An electron in a nanocrystal of tetrahedral symmetry with 28 facets

In nm, the crystal is cut out by x + y ≤ 3, x + y − z ≤ 4 and 2x + y + z ≤ 5, with their images under permutations of x, y and z and changes of two signs. Bound the lowest eigenvalue λ of the continuum −∇² with hard walls, and the confinement energy 38.1λ/m meV for an effective mass of m = 0.13 electron masses.

Bounds are rounded outwards (lower ones down, upper ones up). Gaps, percentages and energies in meV come from the printed bounds.

facet | copies | corners | area | distance from (0, 0, 0) | copies×area/distance
x + y = 3 | 12 | (2, 1, −1), (1, 2, −1), (1/2, 5/2, −1/2), (3/2, 3/2, 1/2), (5/2, 1/2, −1/2) | 7√2/4 | 3√2/2 | 14
x + y − z = 4 | 4 | (1, 1, −2), (1, 2, −1), (2, 1, −1) | √3/2 | 4√3/3 | 3/2
2x + y + z = 5 | 12 | (5/2, −1/2, 1/2), (5/2, 1/2, −1/2), (3/2, 3/2, 1/2), (5/4, 5/4, 5/4), (3/2, 1/2, 3/2) | 9√6/8 | 5√6/6 | 81/5

The volume is 21 + 8/3 + 45/2 = 277/6, and a ball of that volume has a lower level (Faber–Krahn), so λ ≥ 1.992. A trial state that is constant on scaled copies of the surface gives λ ≤ π²Σ(area/distance)/(3×volume) ≈ π²×31.700/(3×46.167), at most 2.259.

The section at height z or −z has the area S = 16 − 4z² for 0 ≤ z ≤ 1/2, 49/3 − 4z/3 − 8z²/3 for 1/2 ≤ z ≤ 1, 64/3 − 28z/3 + z²/3 for 1 ≤ z ≤ 5/4, 13 + 4z − 5z² for 5/4 ≤ z ≤ 3/2, 31 − 20z + 3z² for 3/2 ≤ z ≤ 2 and 35 − 24z + 4z² for 2 ≤ z ≤ 5/2. By Faber–Krahn in the plane it costs at least V = (2.4048255…)²π/S, so the lowest level of −f″ + Vf is a lower bound. With each slab's least V, integrate −f″ + Vf = 1.82f downwards from f(5/2) = 0:

down to z | largest S | V ≥ | −f′/f
2.4 | 0.4400 | 41.2 | 11.3
2.3 | 0.9600 | 18.9 | 6.24
2.2 | 1.560 | 11.6 | 4.48
2.1 | 2.240 | 8.11 | 3.54
2 | 3.000 | 6.05 | 2.93
1.9 | 3.830 | 4.74 | 2.50
1.8 | 4.720 | 3.84 | 2.16
1.7 | 5.670 | 3.20 | 1.89
1.6 | 6.680 | 2.71 | 1.67
1.5 | 7.750 | 2.34 | 1.47
1.4 | 8.800 | 2.06 | 1.31
1.3 | 9.750 | 1.86 | 1.16
1.2 | 10.61 | 1.71 | 1.03
1.1 | 11.47 | 1.58 | 0.910
1 | 12.33 | 1.47 | 0.802
0.9 | 12.97 | 1.40 | 0.704
0.8 | 13.56 | 1.33 | 0.611
0.7 | 14.09 | 1.28 | 0.525
0.6 | 14.57 | 1.24 | 0.444
0.5 | 15.00 | 1.21 | 0.366
0.4 | 15.36 | 1.18 | 0.291
0.3 | 15.64 | 1.16 | 0.219
0.2 | 15.84 | 1.14 | 0.147
0.1 | 15.96 | 1.13 | 0.077
0 | 16.00 | 1.13 | 0.0080

With no node and f still growing at the middle, λ ≥ 1.82. Among states even under x ↔ y and x ↔ −y, Liu's Crouzeix–Raviart bound (12234 faces) puts the first two levels above 1.91 and 3.61. Given the second, Lehmann–Goerisch turns each Ritz upper bound into a lower one, here with polynomials on 82 tetrahedra:

degree | functions | lower | upper | gap/upper | time
2 | 97 | 1.98 | 2.12 | 6.6% | 20 ms
3 | 340 | 2.0536 | 2.0604 | 0.33% | 40 ms
4 | 822 | 2.0567 | 2.0584 | 0.083% | 0.1 s
6 | 2831 | 2.05760 | 2.05786 | 0.013% | 0.7 s

With 2.05760 ≤ λ ≤ 2.05786, the energy is 603.035 to 603.112 meV, of which Faber–Krahn proves 97% and the slices 88%. The lowest level that is odd under x ↔ y lies in [4.1781, 4.1848], by the same method, so it is 621.3 to 623.5 meV higher.